Which operators carry a lower bound: one O–H σ bond and one S–O σ bond of hydrogen thioperoxide

Hydrogen thioperoxide (H₂OS, SMILES OS). Bond lengths in Å: O–S 1.66; O–H3 0.96. We keep 4 electrons in 4 delocalized RHF/6-31G* orbitals, named by their main parts, and freeze the other 22. Filled in the mean field: 1 = σ(O–H3) + σ(O–S), 2 = σ(O–H3) − σ(O–S). Empty: 3 = σ*(O–S), 4 = σ*(O–H3).

Let a_p and b_p remove an up and a down electron from orbital p, and E_pq = a_p†a_q + b_p†b_q. Then H = Σ h_pq E_pq + ½ Σ (pq|rs) (E_pq E_rs − δ_qr E_ps) is defined by these rounded integrals, with h_pq = h_qp and (pq|rs) = (qp|rs) = (rs|pq). Any others are set to zero. That can drop small repulsion integrals, apart from their mean field, which we add to h. With that and the rounding, this H is only a model of the active space. Energies are in millihartree.
h11 = −3099, h22 = −2501, h33 = −1574, h44 = −1606, h12 = −34, h13 = −344, h14 = −208, h23 = 249, h24 = −253, h34 = −36
(11|11) = 794, (11|22) = 638, (11|33) = 512, (11|44) = 623, (22|22) = 624, (22|33) = 487, (22|44) = 557, (33|33) = 484, (33|44) = 399, (44|44) = 659
(12|12) = 126, (13|13) = 87, (14|14) = 87, (23|23) = 82, (24|24) = 110, (34|34) = 34
(11|12) = 34, (11|13) = 146, (11|14) = 84, (11|23) = −90, (11|24) = 75, (11|34) = 33, (22|13) = 86, (22|14) = 56, (22|23) = −78, (22|24) = 93, (22|34) = −11, (33|12) = −62, (33|13) = 62, (33|14) = 57, (33|23) = −12, (33|24) = 56, (33|34) = −30, (44|12) = 106, (44|13) = 73, (44|14) = 9, (44|23) = −101, (44|24) = 36, (44|34) = 45
(12|13) = −9, (12|14) = −9, (12|23) = −26, (12|24) = −12, (12|34) = 40, (13|14) = 46, (13|23) = −57, (13|24) = 52, (13|34) = 9, (14|23) = −3, (14|24) = 76, (14|34) = −14, (23|24) = −39, (23|34) = −12, (24|34) = −29

E₀ is the lowest energy of this finite-basis H for 4 electrons with total spin 0. ⟨H⟩ is linear in the moments γ_pq = ⟨E_pq⟩ and Γ(pq|rs) = ⟨E_pq E_rs⟩ − δ_qr γ_ps, the spin-free one- and two-electron reduced density matrices (RDMs). As H is real, we can take the state to be real, with γ_pq = γ_qp and Γ(pq|rs) = Γ(rs|pq) = Γ(qp|sr). Minimizing ⟨H⟩ over all values of the moments that meet a chosen set of necessary conditions is a semidefinite program, and gives a lower bound (the variational 2-RDM method, or bootstrap).

Our operators are the excitations E_pq, the triplet excitations M_pq = √6 b_p†a_q, the singlet pairs S_pq = b_q a_p + b_p a_q, the triplet pairs T_pq = √6 a_q a_p, the hole pairs S† and T†, and c_p = √2 a_p and c†. The square roots only clear fractions. Averaging a state over all directions of its spin leaves γ and Γ unchanged, so we always do so, for trial states too. Then γ and Γ determine the averages of our operators' products. Normal ordering gives
⟨E_pq†E_rs⟩ = δ_pr γ_qs + Γ(qp|rs)
⟨M_pq†M_rs⟩ = 3δ_pr γ_qs − Γ(qp|rs) − 2Γ(qs|rp)
⟨S_pq†S_rs⟩ = Γ(pr|qs) + Γ(ps|qr)
⟨T_pq†T_rs⟩ = Γ(pr|qs) − Γ(ps|qr)
For holes, add 2δ_pq w_rs + 2δ_rs w_pq − δ_ps w_rq − δ_rq w_ps to each Γ(pq|rs), where w = δ − γ.

The N-representability conditions that we impose are:
- Sum rules, two for the number of electrons and one for the total spin: R = Σ γ_pp − 4, R_pq = Σ_r Γ(pq|rr) − 3γ_pq and V_pq = Σ_r Γ(pr|rq) are zero.
- Box bounds: 0 ≤ γ_pp ≤ 2, 0 ≤ Γ(pp|qq) ≤ 4, and any other γ is within ±1 and Γ within ±2.
- ⟨A†A⟩ ≥ 0 for each single operator A above.
- The square O†O has ⟨O†O⟩ ≥ 0 for every real combination O of the operators in a chosen basis, so that their moment matrix ⟨A†B⟩ is positive semidefinite. It has a block for each type of operator, and the constant 1 counts as type E. Complete blocks give the P (S, T), Q (S†, T†) and G (E, M) conditions.

This H is small enough to diagonalize, so we do that first. To make a trial state, we take the main kets of the exact lowest state, and optimize and round their amplitudes. This trial state, which we don't normalize, gives an upper bound. In its kets, pq creates the singlet pair a_p†b_q† + a_q†b_p†, and pp creates a_p†b_p†.
ψ = 200|11 22⟩ − 12|11 33⟩ − 12|11 44⟩ − 8|22 33⟩ − 7|12 33⟩ + 7|12 44⟩ − 7|22 44⟩ + 5|11 34⟩ − 4|13 24⟩ − 4|22 34⟩ + 2|33 44⟩
Its energy is U ≈ −7517.289, and its correlation energy, counted from its first ket, is 35. The orbitals hold 1.99, 1.98, 0.02 and 0.02 electrons, each rounded separately. By the gap we mean U minus the lower bound, and by a gain or loss a rise or fall of the lower bound. We also use E₀ to judge our progress and decide when to stop.

We start with all 73 operators in the basis. The bound is then −7518.350, and the gap is 1.061. Adding the T1 and T2 conditions as well, ⟨O†O + OO†⟩ ≥ 0 for every cubic O, would leave 0.412. The question is which of our operators the bound needs, if we let the gap grow to a limit of about 7.3. Choices are made before rounding, and ties or very near ties are broken arbitrarily. Gains, losses and computed bounds follow from the rounded gaps, so a very small gain or loss shows as zero. Moments, matrix entries, weights and other diagnostics are each rounded from unrounded values, so they can disagree in the last digits, or show as zero when small. Numbers are computed in floating point unless they are called proved. Proved bounds are rounded outwards, and the windows between them come from the printed numbers, as do percentages. By the minimizer we mean the optimal moments, taken near their analytic centre if they aren't unique.

Leaving aside the smallest blocks:
block | operators | gap without it | gap with no other block
E | 17 | 51.4 | 42.1
M | 16 | 3.05 | 72.8
S | 10 | 1.705 | 1359
S† | 10 | 2.458 | 1311
T | 6 | 1.061 | 6865
T† | 6 | 1.061 | 6865

The dual solution is a certificate: it writes ⟨H⟩ as the bound plus nonnegative terms, such as weighted squares. A term's slack is its value in ψ, so the slacks add up to the gap and show where the bound, or ψ, falls short. In a tight certificate, an operator's square can therefore have a large weight only if the operator nearly annihilates ψ. A certificate's split into squares isn't unique, so squares that we quote in different places can come from different splits.

These are some of the certificate's main squares:
weight | operator | slack
297 | E24 + 0.7 E14 + 0.26 E13 − 0.19 E23 + … | 0.20
262 | E12 − 0.57 E33 + 0.56 E34 + 0.48 + … | 0.27
254 | E13 − 0.49 E23 + 0.31 E14 + 0.1 + … | 0.18
166 | E23 + 0.87 E14 − 0.05 E21 − 0.07 + … | 0.08
55 | S11† + 0.54 S22† + 0.27 S13† − 0.16 S12† + … | 0.03
50 | M24 + 0.96 M14 + 0.65 M13 − 0.31 M22 + … | 0.06
42 | S33 + 0.39 S44 − 0.18 S34 + 0.1 S23 + … | 0.01
38 | T13† − 0.69 T23† + 0.64 T24† + 0.52 T14† + … | 0.02
38 | M33 − 0.81 M23 − 0.58 M12 + 0.54 M22 + … | 0.14
Since E24 takes an electron from the nearly empty σ*(O–H3), it nearly annihilates ψ, and its square averages to only 0.014 there.
Since E12 puts an electron into the nearly full σ(O–H3) + σ(O–S), it nearly annihilates ψ, and its square averages to only 0.018 there.

We first remove the whole of blocks T†, c and c†, which leaves a gap of 1.061. We then try removing each operator in turn, and drop E11, M44, S12†, S34†, T12 and T34, which add little. That leaves a gap of 1.070. From here we remove one operator at a time. Removing an operator is like adding an infinite ε to its diagonal entry in the moment matrix. As ε grows, the bound falls at the rate Z, the operator's diagonal entry in the certificate's Gram matrix. But Z shrinks as other operators take over, at first over the range r = −Z/(dZ/dε). So Zr is a rough guide to the loss. It is usually too low, and far too low if the others can't take over fully. One extra solve gives Z and r for every operator, from the interior-point solver's Hessian on the central path at a barrier weight of gap/200. The first time, we try every removal by solving again. After that we try the four with the least Zr, five at random, and those that lost least when last tried. We take the one that loses least, and the tables show it with a random sample of the others that we tried.

Next we remove these, with the gap after each: S14 → 1.084; S24 → 1.088; S34 → 1.093; S13 → 1.098; S12 → 1.106; S23 → 1.109.

With 47 operators left, the gap is 1.109. We try 9 removals, and show 7.
operator | Z | r | Zr | loss
E41 | 1.9 | 1.6 | 3.0 | 5.29
E42 | 4.3 | 1.9 | 8.2 | 12.34
M21 | 6.2 | 0.025 | 0.16 | 0.099
M22 | 12 | 0.0082 | 0.10 | 0.092
S14† | 2.7 | 0.0054 | 0.015 | 0.021
S23† | 1.8 | 0.0073 | 0.013 | 0.018
S24† | 2.2 | 0.0063 | 0.014 | 0.020
We remove S23†, which puts a singlet pair into σ(O–H3) − σ(O–S) and σ*(O–S).

Next we remove S14†, which leaves a gap of 1.140.

With 45 operators left, the gap is 1.140. We try 10 removals, and show 5.
operator | Z | r | Zr | loss
E22 | 19 | 0.010 | 0.19 | 0.383
E31 | 2.7 | 1.8 | 4.9 | 8.71
S13† | 4.9 | 0.0091 | 0.045 | 0.081
S24† | 1.8 | 0.014 | 0.025 | 0.043
S33† | 0.34 | 2.4 | 0.82 | 1.319
We remove S24†, which puts a singlet pair into σ(O–H3) − σ(O–S) and σ*(O–H3).

With 44 operators left, the gap is 1.183. We try 9 removals, and show 7.
operator | Z | r | Zr | loss
E21 | 7.9 | 0.0056 | 0.044 | 0.151
E44 | 40 | 0.011 | 0.44 | 0.866
M12 | 14 | 0.017 | 0.24 | 0.140
M34 | 2.0 | 0.030 | 0.060 | 0.083
M43 | 2.6 | 0.028 | 0.073 | 0.103
S13† | 4.1 | 0.010 | 0.041 | 0.068
T13 | 30 | 0.016 | 0.48 | 0.750
We remove S13†, which puts a singlet pair into σ(O–H3) + σ(O–S) and σ*(O–S).

With 43 operators left, the gap is 1.251. We try 8 removals, and show 7.
operator | Z | r | Zr | loss
E21 | 10 | 0.0053 | 0.053 | 0.172
E33 | 92 | 0.014 | 1.3 | 2.32
E43 | 5.7 | 0.0066 | 0.038 | 0.103
M11 | 6.5 | 0.010 | 0.065 | 0.098
M22 | 11 | 0.0077 | 0.085 | 0.079
M34 | 2.2 | 0.028 | 0.062 | 0.081
S11 | 0.11 | 1.9 | 0.21 | 0.369
We remove M22, which flips the spin in σ(O–H3) − σ(O–S).

Next we remove M34, which leaves a gap of 1.343.

With 41 operators left, the gap is 1.343. We try 9 removals, and show 6.
operator | Z | r | Zr | loss
E21 | 9.5 | 0.0052 | 0.049 | 0.235
E32 | 2.6 | 1.9 | 4.9 | 8.11
M31 | 0.30 | 4.2 | 1.3 | 2.45
M33 | 5.0 | 0.010 | 0.050 | 0.094
M43 | 0.61 | 0.025 | 0.015 | 0.016
T14 | 62 | 0.022 | 1.4 | 0.942
We remove M43, which moves an electron from σ*(O–S) to σ*(O–H3) and flips its spin.

With 40 operators left, the gap is 1.359. We try 9 removals, and show 6.
operator | Z | r | Zr | loss
E21 | 10 | 0.0052 | 0.052 | 0.284
E33 | 66 | 0.022 | 1.5 | 2.78
M11 | 2.7 | 0.017 | 0.046 | 0.079
M21 | 2.7 | 0.032 | 0.086 | 0.132
M33 | 4.4 | 0.012 | 0.053 | 0.094
T13 | 41 | 0.036 | 1.5 | 1.504
We remove M11, which flips the spin in σ(O–H3) + σ(O–S). That makes the constant matter more: its loss rises from 0.465 to 11.09.

With 39 operators left, the gap is 1.438. We try 9 removals, and show 6.
operator | Z | r | Zr | loss
E21 | 13 | 0.0061 | 0.079 | 0.374
M12 | 4.7 | 0.020 | 0.094 | 0.178
M13 | 50 | 0.031 | 1.6 | 5.94
M21 | 2.8 | 0.034 | 0.10 | 0.152
M42 | 0.54 | 4.5 | 2.4 | 4.52
S22† | 22 | 0.014 | 0.31 | 1.035
We remove M21, which moves an electron from σ(O–H3) + σ(O–S) to σ(O–H3) − σ(O–S) and flips its spin. That makes the constant matter more: its loss rises from 11.09 to 14.70.

With 38 operators left, the gap is 1.590. We try 15 removals, and show 7.
operator | Z | r | Zr | loss
E21 | 11 | 0.0047 | 0.052 | 0.444
E43 | 14 | 0.013 | 0.18 | 9.31
M12 | 1.4 | 0.031 | 0.043 | 0.080
M31 | 0.31 | 4.3 | 1.3 | 2.55
M33 | 5.2 | 0.025 | 0.13 | 0.248
S22 | 0.26 | 1.4 | 0.36 | 0.656
S33 | 17 | 0.018 | 0.31 | 0.657
We remove M12, which moves an electron from σ(O–H3) − σ(O–S) to σ(O–H3) + σ(O–S) and flips its spin.

With 37 operators left, the gap is 1.670. We try 11 removals, and show 7.
operator | Z | r | Zr | loss
E43 | 11 | 0.014 | 0.15 | 9.49
M14 | 50 | 0.023 | 1.2 | 5.63
M32 | 0.39 | 3.5 | 1.4 | 2.50
M33 | 5.0 | 0.026 | 0.13 | 0.243
S11 | 0.12 | 1.8 | 0.22 | 0.417
S44† | 0.33 | 2.6 | 0.86 | 1.197
T23 | 75 | 0.015 | 1.1 | 1.095
We remove M33, which flips the spin in σ*(O–S).
The new minimizer has Γ(13|33) = 0.004 (0.000 in ψ; coefficient 124 in ⟨H⟩, counting every term with this moment). For A = M13, B = M33, C = M31 and D = M32,
⟨A†A⟩ = 3γ33 − 2Γ(11|33) − Γ(13|31) = 0.0242
⟨A†B⟩ = −3Γ(13|33) = −0.0130, ⟨B†B⟩ = 3γ33 − 3Γ(33|33) = 0.0112
⟨A†C⟩ = −3Γ(13|13) = 0.268, ⟨B†C⟩ = 3γ13 − 3Γ(13|33) = −0.032, ⟨C†C⟩ = 3γ11 − 2Γ(11|33) − Γ(13|31) = 5.92
⟨A†D⟩ = −3Γ(13|23) = −0.202, ⟨B†D⟩ = 3γ23 − 3Γ(23|33) = 0.039, ⟨C†D⟩ = 3γ12 − 2Γ(12|33) − Γ(13|32) = −0.02, ⟨D†D⟩ = 3γ22 − 2Γ(22|33) − Γ(23|32) = 5.90
So O = A + 0.8B − 0.04C + 0.03D has ⟨O†O⟩ = −0.0042, against 0.010 in ψ.

With 36 operators left, the gap is 1.913. We try 10 removals, and show 6.
operator | Z | r | Zr | loss
E21 | 10 | 0.0053 | 0.053 | 1.80
E44 | 52 | 0.050 | 2.6 | 352
M32 | 0.39 | 3.4 | 1.3 | 2.32
S11 | 0.13 | 1.8 | 0.23 | 0.445
S22 | 0.26 | 1.4 | 0.36 | 0.646
S22† | 21 | 0.013 | 0.27 | 1.17
We remove S11, which takes a singlet pair from σ(O–H3) + σ(O–S). That makes S33† matter more: its loss rises from 1.26 to 2.20.
The new minimizer has Γ(34|34) = −0.0001 (0.005 in ψ; coefficient 34 in ⟨H⟩), Γ(14|14) = −0.094 (−0.070 in ψ; coefficient 87 in ⟨H⟩), Γ(13|13) = −0.100 (−0.080 in ψ; coefficient 87 in ⟨H⟩), Γ(11|11) = 1.98, Γ(12|12) = 0.01, Γ(22|22) = 1.97, Γ(23|23) = −0.128, Γ(24|24) = −0.127, Γ(33|33) = 0.017 and Γ(44|44) = 0.016. For O = S33 + S44 + 0.1 S11 + 0.1 S22,
⟨O†O⟩ = 2Γ(33|33) + 2Γ(44|44) + 0.02Γ(11|11) + 0.02Γ(22|22) + 4Γ(34|34) + 0.4Γ(13|13) + 0.4Γ(23|23) + 0.4Γ(14|14) + 0.4Γ(24|24) + 0.04Γ(12|12) = 0.145 (diagonal) − 0.180 (cross terms) = −0.035, against 0.0040 in ψ.

With 35 operators left, the gap is 2.358. We try 8 removals.
operator | Z | r | Zr | loss
1 | 150 | 0.0059 | 0.89 | 16.01
E13 | 272 | 0.057 | 16 | 123.7
E21 | 11 | 0.0068 | 0.075 | 1.58
E43 | 8.9 | 0.015 | 0.13 | 9.60
S22 | 0.17 | 1.3 | 0.22 | 0.205
S33 | 9.4 | 0.022 | 0.21 | 0.205
S44 | 9.5 | 0.024 | 0.23 | 0.205
S22† | 26 | 0.012 | 0.31 | 1.75
We remove S22, which takes a singlet pair from σ(O–H3) − σ(O–S).
The new minimizer has Γ(34|34) = −0.007 (0.005 in ψ; coefficient 34 in ⟨H⟩), Γ(22|22) = 1.97, Γ(23|23) = −0.13, Γ(24|24) = −0.13, Γ(33|33) = 0.015 and Γ(44|44) = 0.015. For O = S33 + S44 + 0.1 S22,
⟨O†O⟩ = 2Γ(33|33) + 2Γ(44|44) + 0.02Γ(22|22) + 4Γ(34|34) + 0.4Γ(23|23) + 0.4Γ(24|24) = 0.030 + 0.030 + 0.039 − 0.028 − 0.052 − 0.052 = −0.033, against 0.024 in ψ.

Next we remove these, with the gap after each: S33 → 2.563; S44 → 2.563.

With 32 operators left, the gap is 2.563. We try 13 removals, and show 7.
operator | Z | r | Zr | loss
E43 | 15 | 0.014 | 0.21 | 61.6
M13 | 48 | 0.031 | 1.5 | 5.75
M24 | 52 | 0.041 | 2.1 | 7.41
S11† | 37 | 0.012 | 0.44 | 1.86
S22† | 28 | 0.012 | 0.34 | 1.75
S44† | 0.43 | 2.8 | 1.2 | 2.16
T23 | 67 | 0.014 | 0.94 | 0.61
We remove T23, which takes a triplet pair from σ(O–H3) − σ(O–S) and σ*(O–S).
The new minimizer has Γ(22|33) = 0.010 (0.014 in ψ) and Γ(12|34) = −0.003 (0.002 in ψ; coefficient 80 in ⟨H⟩). For A = T23, B = T13 and C = T24,
⟨A†A⟩ = Γ(22|33) − Γ(23|32) = 0.015
⟨A†B⟩ = Γ(12|33) − Γ(13|32) = 0.027, ⟨B†B⟩ = Γ(11|33) − Γ(13|31) = 0.030
⟨A†C⟩ = Γ(22|34) − Γ(23|42) = 0.017, ⟨B†C⟩ = Γ(12|34) − Γ(14|32) = 0.003, ⟨C†C⟩ = Γ(22|44) − Γ(24|42) = 0.017
So O = A − 0.6B − 0.5C has ⟨O†O⟩ = −0.018, against 0.0014 in ψ.

With 31 operators left, the gap is 3.17. We try 10 removals, and show 6.
operator | Z | r | Zr | loss
E21 | 6.7 | 0.0094 | 0.063 | 1.21
E41 | 2.2 | 1.7 | 3.7 | 6.78
M23 | 32 | 0.021 | 0.67 | 4.07
M41 | 0.41 | 3.8 | 1.6 | 3.04
S11† | 40 | 0.012 | 0.48 | 1.86
T24 | 93 | 0.024 | 2.2 | 1.57
We remove E21, which moves an electron from σ(O–H3) + σ(O–S) to σ(O–H3) − σ(O–S). That makes E22 matter more: its loss rises from 140.2 to 211.2.
The new minimizer has Γ(12|13) = 0.063 (0.00 in ψ; coefficient −18 in ⟨H⟩), γ11 = 1.98, γ33 = 0.02, Γ(12|21) = −1.96 and Γ(13|31) = −0.01. For O = E13 − 0.9 E21,
⟨O†O⟩ = [γ33 + Γ(13|31)] + 0.81[γ11 + Γ(12|21)] − 1.8Γ(12|13) = 0.010 + 0.016 − 0.113 = −0.087, against 0.032 in ψ.

With 30 operators left, the gap is 4.38. We try 9 removals, and show 6.
operator | Z | r | Zr | loss
E22 | 96 | 0.022 | 2.1 | 211.2
E33 | 130 | 0.12 | 16 | 440
E34 | 69 | 0.039 | 2.7 | 60.5
S11† | 42 | 0.014 | 0.59 | 254.4
T13 | 13 | 0.042 | 0.55 | 0.89
T24 | 70 | 0.026 | 1.8 | 1.31
We remove T13, which takes a triplet pair from σ(O–H3) + σ(O–S) and σ*(O–S).
The new minimizer has Γ(12|34) = −0.009 (0.002 in ψ; coefficient 80 in ⟨H⟩) and Γ(11|44) = 0.016 (0.023 in ψ). For A = T14, B = T24 and C = T13,
⟨A†A⟩ = Γ(11|44) − Γ(14|41) = 0.026
⟨A†B⟩ = Γ(12|44) − Γ(14|42) = −0.023, ⟨B†B⟩ = Γ(22|44) − Γ(24|42) = 0.020
⟨A†C⟩ = Γ(11|34) − Γ(13|41) = −0.022, ⟨B†C⟩ = Γ(12|34) − Γ(14|32) = −0.004, ⟨C†C⟩ = Γ(11|33) − Γ(13|31) = 0.028
So O = A + 0.9B + 0.7C has ⟨O†O⟩ = −0.021, against 0.0055 in ψ.

With 29 operators left, the gap is 5.27. We try 11 removals, and show 7.
operator | Z | r | Zr | loss
E12 | 316 | 0.070 | 22 | 372
E33 | 125 | 0.090 | 11 | 440
E43 | 16 | 0.0074 | 0.12 | 65.0
S22† | 28 | 0.021 | 0.59 | 254.1
S33† | 0.46 | 2.5 | 1.2 | 2.18
S44† | 0.50 | 2.9 | 1.5 | 2.48
T14 | 38 | 0.019 | 0.72 | 0.42
We remove T14, which takes a triplet pair from σ(O–H3) + σ(O–S) and σ*(O–H3).
The new minimizer has Γ(12|44) = −0.017 (−0.013 in ψ; coefficient 212 in ⟨H⟩) and Γ(11|44) = 0.015 (0.023 in ψ). For A = T24 and B = T14,
⟨A†A⟩ = Γ(22|44) − Γ(24|42) = 0.019
⟨A†B⟩ = Γ(12|44) − Γ(14|42) = −0.029, ⟨B†B⟩ = Γ(11|44) − Γ(14|41) = 0.025
So O = A + 0.9B has ⟨O†O⟩ = −0.013, against 0.0052 in ψ.

Next we remove T24, which leaves a gap of 5.69.

Every removal that we try now would take the gap past our limit, so we stop. A check of all the removals shows that the cheapest, of S44†, would raise it to 7.95. We end with these 27 operators, for which the bound is −7522.98 and the gap is 5.69:
Block E: all but E11 and E21
Block M: M13, M14, M23, M24, M31, M32, M41, M42
Block S†: S11†, S22†, S33†, S44†

Losses don't add. Two operators that can stand in for each other lose more together than the sum, and two that need each other lose less. We try a random 40 of the 264 pairs that share an orbital or a block. These are the three that lose most relative to the sum, the two that lose least, and three more at random:
A | B | without A | without B | without both
1 | E41 | 58.2 | 42.1 | 106.1
E13 | E43 | 136.1 | 64.6 | 241.9
E22 | E32 | 211.3 | 8.01 | 504
E23 | E32 | 222.5 | 8.01 | 496
E34 | E42 | 59.8 | 15.41 | 68.9
E34 | M13 | 59.8 | 7.31 | 221.9
E34 | M24 | 59.8 | 8.25 | 222.4
M13 | M23 | 7.31 | 5.12 | 11.67

For comparison, a greedy search upwards from an empty basis picks these, with the gap after each: S11†, S13† and S14† → 6201; S23† → 5367; S24† → 4737; S22† → 4069; S44† → 3403; S34† → 2802; S12† → 2054; S33† → 1311; T13, T14, T23 and T34 → 725; T12 → 500; T24 → 326; M34 and M44 → 136.9; M43 → 82.3; M23 → 64.3; E13 and E42 → 52.6; M14 → 45.6; E14 and E32 → 34.6; E24 and E31 → 26.40.

For a proof in whole numbers, we take the conditions that we chose, and leave out operators or split blocks wherever that loses little. We then search for whole numbers near their sum-of-squares certificate for 20⟨H⟩, by lattice reduction and simulated annealing, having found nothing good enough for 4⟨H⟩ or 10⟨H⟩. Each Gram matrix Z below is given by its lower triangle. It is positive semidefinite, since in Gaussian elimination no pivot is negative, and a zero pivot has only zeros beside it, and so Σ Z_AB ⟨A†B⟩ ≥ 0.

1: 13716
E12: 1345 7394
E24: −915 −240 7105
E14: 1496 −113 2249 6282
E13: 3439 −731 1742 1689 5615
E23: 634 −520 −967 −372 −1712 5414
E22: −6839 −680 506 −689 −1672 −350 3411
E44: −4079 3028 −507 −1331 −1792 −290 2020 2972
E34: 4540 2352 −1112 275 185 −221 −2271 −397 2477
E33: −3845 −3176 −266 −669 −1606 874 1909 −104 −1885 2446
E43: 1444 116 −519 −185 382 −166 −723 −390 320 −402 425
E42: 175 −112 631 517 499 −218 −79 −206 −61 −114 −19 91
E31: 110 −180 527 287 462 −345 −48 −188 −74 −74 −5 74 71
E41: 11 −180 490 483 264 −115 1 −169 −95 1 −35 68 52 58
E32: −89 0 −250 −186 −393 471 39 70 −7 135 −19 −49 −53 −30 55
Pivots: 13716, 7262, 7041, 5330, 3982, 4501, 0.11, 16, 254, 10, 45, 0.22, 0.21, 0.14, 0.29

M24: 952
M13: 768 861
M14: 786 610 749
M23: −435 −620 −338 555
M42: −101 −83 −87 49 11
M31: −73 −82 −60 61 8 8
M41: −84 −63 −75 31 9 6 8
M32: 55 73 40 −61 −6 −7 −4 7
Pivots: 952, 241, 98, 56, 0.11, 0.09, 0.10, 0.04

S22†: 732
S11†: 630 712
S33†: 83 81 10
S44†: 83 81 10 10
Pivots: 732, 170, 0.05, 0

Sum rules: −32684 R + 8865 R11 + 1364 R12 + 6880 R13 + 3616 R14 + 3904 R22 − 3600 R23 + 3000 R24 + 3080 R33 + 3784 R34 + 5068 R44 − 2349 V11 − 4 V12 − 1040 V13 − 256 V14 − 2539 V22 + 1102 V23 − 134 V24 − 728 V33 − 410 V34 − 1494 V44
Subtract the averages of all these from 20⟨H⟩. For example, these coefficients of 20⟨H⟩ split as follows:
Γ(12|21): 2520 = 7394 (E) − 4888 (sum rules) + 14 (remainder)
Γ(13|13): 1740 = 924 (E) + 492 (M) + 324 (S†)
Γ(13|23): −2280 = −1476 (E) − 804 (M)
Γ(13|24): 2080 = 2052 (E) + 28 (M)
Γ(14|14): 1740 = 966 (E) + 450 (M) + 324 (S†)
Γ(14|24): 3040 = 2014 (E) + 1026 (M)
Γ(23|23): 1640 = 942 (E) + 366 (M) + 332 (S†)
Γ(24|24): 2200 = 1262 (E) + 606 (M) + 332 (S†)
The remainder is −150308 − 30γ11 − 23γ22 + 26γ33 + 27γ44 − 9Γ(11|22) + 33Γ(11|33) + 41Γ(11|44) + 14Γ(12|21) + 62Γ(22|33) + 54Γ(22|44) + 22Γ(33|33) + 40Γ(33|44) + 24Γ(44|44), which by the box bounds is at least −150478.
So E₀ ≥ −150478/20. The computed bound was −7522.98, so this shorter proof gives up 0.92.

With the trial state, we have proved −7523.90 ≤ E₀ ≤ −7517.28, a window of 6.62, or 19% of ψ's correlation energy. Our earlier diagonalization gave E₀ ≈ −7517.70, so the lower bound is off by 6.20 and the upper by 0.42.